A Delsarte–Yudin test of the harmonic frame {0, 1, 3, 9, 11} modulo 16 as a ground state of 1/r² on ℂP⁴

N = 16 pure states of a system with 5 levels act as classical particles. Unit vectors x and y have the distance r = √(1 − |⟨x,y⟩|²). The energy E sums 1/r² over all 120 pairs, and E₀ is its minimum. The candidate is the states with amplitudes ω^(ja)/√5, where ω = exp(2πi/16), a runs over 0, 1, 3, 9, 11, and j = 0, …, 15.

Bounds are rounded outwards (lower ones down, upper ones up). Unlike other decimals, differences from a bound (also as percentages) use its printed value.

Among the a, the differences 1, 2, …, 8 modulo 16 occur 1, 2, 1, 0, 1, 2, 1, 4 times. So |Σ ω^(ja)|² = 1, 9, 1, 1, 1, 9, 1, 9 for j = 1, …, 8, and dividing by 25 gives the squared overlaps.

With t = |⟨x,y⟩|², a pair has f(t) = 1/(1 − t). The zonal polynomials of ℂP⁴ are P₁ = (5t − 1)/4, P₂ = (21t² − 12t + 1)/10, P₃ = (84t³ − 84t² + 21t − 1)/20, … Decimals are calculated from unrounded values, and then rounded.
t | partners n | f | P₁ | P₂ | P₃
1/25 | 10 | 25/24 | −1/5 | 173/3125 | −1129/78125
9/25 | 5 | 25/16 | 1/5 | −187/3125 | −1591/78125
So E/N = ½ Σ n f = 875/96. The candidate's structure factors S_k = 1 + Σ n P_k are S₁ = 0, S₂ = 784/625, S₃ = 11776/15625, so it's a 1-design. Any configuration's S_k are sums of squares, and for h = Σ c_k P_k,
2E/N = 16c₀ − h(1) + Σ n (f − h) + Σ_(k≥1) c_k S_k.
A bound needs h ≤ f and c₁, c₂, … ≥ 0.

Interpolating f at its own 1/25, 1/25, 9/25, 9/25 gives Newton coefficients 25/24, 625/576, 15625/9216, 390625/147456, and h = 1.3165 + 1.7474 P₁ + (390625/258048) P₂ + 0.63074 P₃. It proves E₀/N ≥ 7.927, and misses the candidate by (c₂S₂ + c₃S₃)/2 ≈ 1.19.

With S₁ = 0 the 15 partners have the mean t = 11/75, so Jensen's inequality suggests a tangent there. At t = 11/75, f = 75/64 and f′ = 5625/4096, so the tangent is h = 1275/1024 + (1125/1024) P₁. The slack f − h = (5625/4096)(t − 11/75)²/(1 − t) is nonnegative on [0, 1). Hence E₀/N ≥ (16c₀ − h(1))/2 = (16 × 1275/1024 − 75/32)/2, and
8.789 ≤ E₀/N ≤ 9.115.

These bounds differ by 0.326, which is 37% of the 0.885 saved over random positions. Of the slack, 25.0% comes from t = 1/25 and 75.0% from t = 9/25. The candidate is not a ground state: numerical descent reaches a verified E/N ≤ 8.791, which is below the candidate's E/N by 0.324, or 99% of the gap. So 8.789 ≤ E₀/N ≤ 8.791.